A Delsarte–Yudin test of the axes through an eigenspace embedding of the Hoffman–Singleton graph as a ground state of 1/r⁶ on ℝP²⁷

N = 50 undirected axes in ℝ²⁸ act as classical particles. Two at an angle θ have the distance r = sin θ. The energy E sums 1/r⁶ over all 1225 pairs, and E₀ is its minimum. The candidate is the axes through the vertices of the Hoffman–Singleton graph, which is distance-regular with intersection array {7, 6; 1, 1}, projected on the eigenspace 2 of its adjacency matrix and normalized.

Bounds are rounded outwards (lower ones down, upper ones up). Unlike other decimals, differences from a bound (also as percentages) use its printed value.

A vertex has 7, 42 others at graph distances 1, 2. The eigenvalue equation for the inner products t_i at distance i reads 7t₁ = 2, 1 + 6t₂ = 2t₁, so they are 2/7, −1/14. Their squares sum to 25/14 over all vertices, which confirms the dimension 50/(25/14) = 28. For axes these inner products are squared.

With t = cos²θ, a pair has f(t) = 1/(1 − t)³. The zonal polynomials of ℝP²⁷ are P₁ = (28t − 1)/27, P₂ = (320t² − 60t + 1)/261, P₃ = (13056t³ − 5440t² + 480t − 5)/8091, … Decimals are calculated from unrounded values, and then rounded.
t | partners n | f | P₁ | P₂ | P₃
1/196 | 42 | 1.015464 | −2/63 | 562/208887 | −0.00033258
4/49 | 7 | 117649/91125 | 1/21 | −471/69629 | 0.00062223
So E/N = ½ Σ n f = 25.8435. The candidate's structure factors S_k = 1 + Σ n P_k are S₁ = 0, S₂ = 10600/9947, S₃ = 0.99039, so it's a 1-design. Any configuration's S_k are sums of squares, and for h = Σ c_k P_k,
2E/N = 50c₀ − h(1) + Σ n (f − h) + Σ_(k≥1) c_k S_k.
A bound needs h ≤ f and c₁, c₂, … ≥ 0.

Interpolating f at its own 1/196, 1/196, 4/49, 4/49 gives Newton coefficients 1.015464, 3.062013, 7.046569, 13.13559, and h = 1.135377 + 4.474025 P₁ + 9.227492 P₂ + 8.140321 P₃. It proves E₀/N ≥ 16.895, and misses the candidate by (c₂S₂ + c₃S₃)/2 ≈ 8.95.

With S₁ = 0 the 49 partners have the mean t = 11/686, so Jensen's inequality suggests a tangent nearby. At t = 1/50, f = 125000/117649 and f′ = 3.252497, so the tangent is h = 1.113593 + 3.136337 P₁. The slack f − h = (2500/5764801)(t − 1/50)²(14801 − 19900t + 7500t²)/(1 − t)³ is nonnegative on [0, 1). Hence E₀/N ≥ (50c₀ − h(1))/2 ≈ (50 × 1.113593 − 500000/117649)/2, and
25.714 ≤ E₀/N ≤ 25.844.

These bounds differ by 0.130, which is 6.5% of the 2.01 saved over random positions. Of the slack, 23.5% comes from t = 1/196 and 76.5% from t = 4/49. The candidate is not a ground state: numerical descent reaches a verified E/N ≤ 25.722, which is below the candidate's E/N by 0.122, or 94% of the gap. So 25.714 ≤ E₀/N ≤ 25.722.